Lattice gas on the square-octagon lattice, with V₁, V₂ and W

The infinite square-octagon lattice consists of the integer points (x, y) with exactly one coordinate divisible by 3, with metric R² = x² + y². Each site has an occupation n = 0 or 1, and H = Σ V nᵢnⱼ + Σ W nᵢnⱼnₖ, counting each pair once, with couplings labelled by symmetry class. W acts on every image of the right triangle (−1,0), (1,0), (0,1) (1 per site).

class | R² | example | pairs per site
1 | 1 | (1,0) to (2,0) | 1/2
2 | 2 | (1,0) to (0,1) | 1

Bound the least energy per site E₀ at each density θ from 0 to 1, for (V₁, V₂, W) = (8, 3, 1), (−10, 7, 5), (3, −2, −1), (8, 4, −1) and (−10, 2, −1).

With spatial averages θ = ⟨n⟩, P = ⟨nᵢnⱼ⟩ and T = ⟨nᵢnⱼnₖ⟩, the energy per site is E = (1/2)V₁P₁ + V₂P₂ + WT. An inequality that holds in every state of a small cluster can be averaged over all the cluster's symmetry images. That makes it a linear constraint on these moments in any configuration, periodic or not. Below, a, b, c, … are the values on a cluster's sites, in order, and brackets give the classes of their pairs. Coexisting domains of two structures attain the chord between their points (θ, E). Kanamori's method proves a chord to be E₀ by writing E minus the chord as a sum of nonnegative terms.

For (8, 3, 1), E = 4P₁ + 3P₂ + T. A search of periodic cells suggests these structures, with moments (θ, P₁, P₂, T):
I: the empty lattice; (0, 0, 0, 0); E = 0
II: particles only where 3x + y ≡ 0, 1, 5 mod 6 (8-site cell); (1/2, 0, 0, 0); E = 0
III: vacancies only where y ≡ 1 mod 3 (4-site cell); (3/4, 1/2, 1/2, 1/4); E = 15/4
IV: the full lattice; (1, 1, 1, 1); E = 8

Chord I–II is exact, as E = 4P₁ + 3P₂ + T ≥ 0.
On the pair a (1,0), b (0,1) [in class 2], L₁ = ⟨(1−a)(1−b)⟩ = 1 − 2θ + P₂ ≥ 0.
On (1,0), (2,0) [in class 1], L₂ = ⟨(1−a)(1−b)⟩ = 1 − 2θ + P₁ ≥ 0.
On the square a (0,−1), b (−1,0), c (1,0), d (0,1), add these lines, whose means follow the arrows:
  −(a + b + c + d) → −4θ
  abc + abd + acd + bcd → 4T
Over 2⁴ states the least sum is −2, so L₃ = 1 − 2θ + 2T ≥ 0.
Chord II–III is exact, as E − (15θ − 15/2) = 3L₁ + 4L₂ + (1/2)L₃ ≥ 0.
On (−1,0), (1,0), (0,1) [ac, bc in class 2; abc in T], L₄ = ⟨c(1−a)(1−b)⟩ = θ − 2P₂ + T ≥ 0.
Chord III–IV is exact, as E − (17θ − 9) = 5L₁ + 4L₂ + L₄ ≥ 0.

So at chemical potential μ the ground state has θ = 1/2 for 0 < μ < 15 and θ = 3/4 for 15 < μ < 17. A linear program at fixed θ also bounds E₀, starting from the range that the one-site moment leaves each term alone (Fréchet's inequalities). At the θ of II and III these already give E₀ ≥ 0 and 15/4, which they attain. The L add nothing there.

For (−10, 7, 5), E = −5P₁ + 7P₂ + 5T. The candidates are:
I: θ = 0, E = 0
V: particles only where x ≡ 0 mod 3 (4-site cell); (1/2, 1/2, 0, 0); E = −5/2
VI: vacancies only where x + 3y ≡ 1, 2 mod 6 (8-site cell); (3/4, 3/4, 1/2, 1/4); E = 1
IV: θ = 1, E = 7

On the sites of L₂, L₅ = ⟨b(1−a)⟩ = θ − P₁ ≥ 0.
Chord I–V is exact, as E + 5θ = 5L₅ + 7P₂ + 5T ≥ 0.
Chord V–VI is exact, as E − (14θ − 19/2) = 7L₁ + (5/2)L₃ + 5L₅ ≥ 0.
Chord VI–IV is exact, as E − (24θ − 17) = 17L₁ + 5L₄ + 5L₅ ≥ 0.
So θ = 1/2 for −5 < μ < 14 and θ = 3/4 for 14 < μ < 24.

For (3, −2, −1), E = (3/2)P₁ − 2P₂ − T. The candidates are:
I: θ = 0, E = 0
VII: particles only where x + y ≡ 0 mod 2 (8-site cell); (1/2, 0, 1/2, 1/2); E = −3/2
IV: θ = 1, E = −3/2

On the sites of L₄, ⟨ac(1−b) + bc(1−a)⟩ = 2P₂ − 2T, so L₆ = P₂ − T ≥ 0.
Chord I–VII is exact, as E + 3θ = 3L₄ + 4L₆ + (3/2)P₁ ≥ 0.
Chord VII–IV is exact, as E + 3/2 = (3/2)L₂ + 3L₄ + 4L₆ ≥ 0.
So θ = 1/2 for −3 < μ < 0.

For (8, 4, −1), E = 4P₁ + 4P₂ − T. The candidates are:
I: θ = 0, E = 0
II: θ = 1/2, E = 0
IV: θ = 1, E = 7

Chord I–II is exact, as E = L₆ + 4P₁ + 3P₂ ≥ 0.
Chord II–IV is exact, as E − (14θ − 7) = 3L₁ + 4L₂ + L₆ ≥ 0.
So θ = 1/2 for 0 < μ < 14. At θ = 1/2 the linear program's bound, with Fréchet's inequalities always kept, drops from 0 to −1/2 without L₆. No other single L matters there.

For (−10, 2, −1), E = −5P₁ + 2P₂ − T. The candidates are:
I: θ = 0, E = 0
V: θ = 1/2, E = −5/2
IV: θ = 1, E = −4

Chord I–V is exact, as E + 5θ = 5L₅ + L₆ + P₂ ≥ 0.
Chord V–IV is exact, as E − (−3θ − 1) = L₁ + 5L₅ + L₆ ≥ 0.
So θ = 1/2 for −5 < μ < −3. At θ = 1/2 the linear program's bound drops from −5/2 to −3 without L₆. No other single L matters there.

The searches whose results were kept took 0.3 s.